Is there a gap in a weighted Motzkin chain?

Each site of an infinite chain has the states |0⟩, |u⟩, |d⟩, and H = Σhᵢ, where hᵢ acts on 2 consecutive sites as P₁ + P₂ + P₃ + P₄, with orthogonal projectors on
P₁: 2|0u⟩ − |u0⟩
P₂: 2|d0⟩ − 3|0d⟩
P₃: |00⟩ − |ud⟩
P₄: |du⟩
Bound Δ, the infimum of the positive spectrum over all finite defects and domain walls between zero-energy states.

All bounds are rounded outwards (lower ones down, upper ones up). The percentage width comes from the printed bounds, as does the percentage after “at least”, which is rounded down.

The moves conserve the count N(u) − N(d). Up to period 3, the repeating patterns on which no term acts are u and d.

Upper bounds. H maps a finite defect in such patterns only to other shapes and positions of it, and any positive level among these is at least Δ (z is the Bloch phase per step, tried at ±1). A search of hundreds of defects for low levels gave these examples:
- …uuu 0 uuu… only hops, in steps of 1. On it 5H = 5 − 2z − 2z⁻¹. At z = 1 this is 1/5.
- …ddd 0 ddd… only hops, in steps of 1. On it 13H = 13 − 6z − 6z⁻¹. At z = 1 this is 1/13.

On 3 sites, h₁+h₂ splits the strings on which it acts into connected classes:
000 0ud u0d ud0: [[130,−65,0,−65], [−65,169,−52,0], [0,−52,116,−60], [−65,0,−60,105]]/130, characteristic polynomial 260x⁴ − 1040x³ + 1315x² − 550x + 16, eigenvalues 0.0314, 0.936, 1.06, 1.97
00u 0u0 u00 uud udu: [[13,−4,0,0,−5], [−4,10,−4,0,0], [0,−4,7,−5,0], [0,0,−5,5,0], [−5,0,0,0,15]]/10, characteristic polynomial (x − 1)(100x⁴ − 400x³ + 484x² − 168x + 1), eigenvalues 0.00606, 0.585, 1, 1.41, …
00d 0d0 udd d00 dud: [[31,−12,−13,0,0], [−12,26,0,−12,0], [−13,0,13,0,0], [0,−12,0,21,−13], [0,0,0,−13,39]]/26, characteristic polynomial (x − 1)(26x² − 12x + 1)(26x² − 92x + 81), eigenvalues (6 − √10)/26, (6 + √10)/26, 1, (46 − √10)/26, …
0uu u0u uu0: [[4,−2,0], [−2,5,−2], [0,−2,1]]/5, eigenvalues 0, 3/5, 7/5
0du d0u du0: [[110,−30,0], [−30,72,−26], [0,−26,78]]/65, characteristic polynomial (x − 2)(65x² − 130x + 56), eigenvalues (65 − 3√65)/65, (65 + 3√65)/65, 2
0dd d0d dd0: [[9,−6,0], [−6,13,−6], [0,−6,4]]/13, eigenvalues 0, 7/13, 19/13
duu (and 1 more with this spectrum): 1

Lower bounds. Let εₘ be the least nonzero level of m consecutive terms with open ends. Terms more than 1 apart commute, so their products are ≥ 0, and ‖h‖ ≤ 1. Squaring the block and adding its translates, as Knabe did, then gives Δ ≥ (mεₘ − 1)/(m − 1), which no length below makes positive. More flexibly, a semidefinite program makes Σᵢⱼhᵢhⱼ/(m − |i − j|) − γΣhᵢ/m + Y⊗1 − 1⊗Y ≥ 0 on the block, where Y acts on the excited states of m − 1 terms, within each class of strings that they connect. Over all translates Y cancels and only distant products are missing, so H² ≥ γH and Δ ≥ γ.
m | largest matrix | εₘ ≥ | in the class of | unknowns in Y | γ | seconds
2 | 5 | 0.00605 | 00u | 4 | fails (≈ −0.90) | 0.04
3 | 12 | 0.00629 | 00uu | 54 | 0.0769230 | 0.05
4 | 30 | 0.00629 | 00uuu | – | not run | 0.02
5 | 76 | 0.00628 | 00uuuu | – | not run | 0.06
6 | 196 | 0.00628 | 00uuuuu | – | not run | 0.2

What mattered at m = 3. Each version of that inequality is limited by a worst block state (uncertified), whose products at distance 0, 1, … add up to about the best γ, in units of its energy. With Y = 0 it has 2, 51, 47% of its energy on successive terms, whereas Y forces equal shares.
version | % of its energy in the leading parts of h | products by distance | γ
Y = 0 | P₃: 46, P₁: 31, P₄: 23 | 1.000, −1.496, 0.024 | none
no products beyond distance 1 | P₂: 66, P₃: 24, P₁: 6, P₄: 4 | 1.000, −1.013 | none
full | P₂: 100 | 1.0000, −0.9231, ≈0 | 0.0769230

So 0.0769230 ≤ Δ ≤ 1/13, a width of under 0.001% of the upper bound. The level ε₆ ≤ 0.00629, with ≈0, ≈0, <1, 3, 51, 46% of its energy on successive terms, lies at least 91% below Δ: the ends put it inside the bulk gap.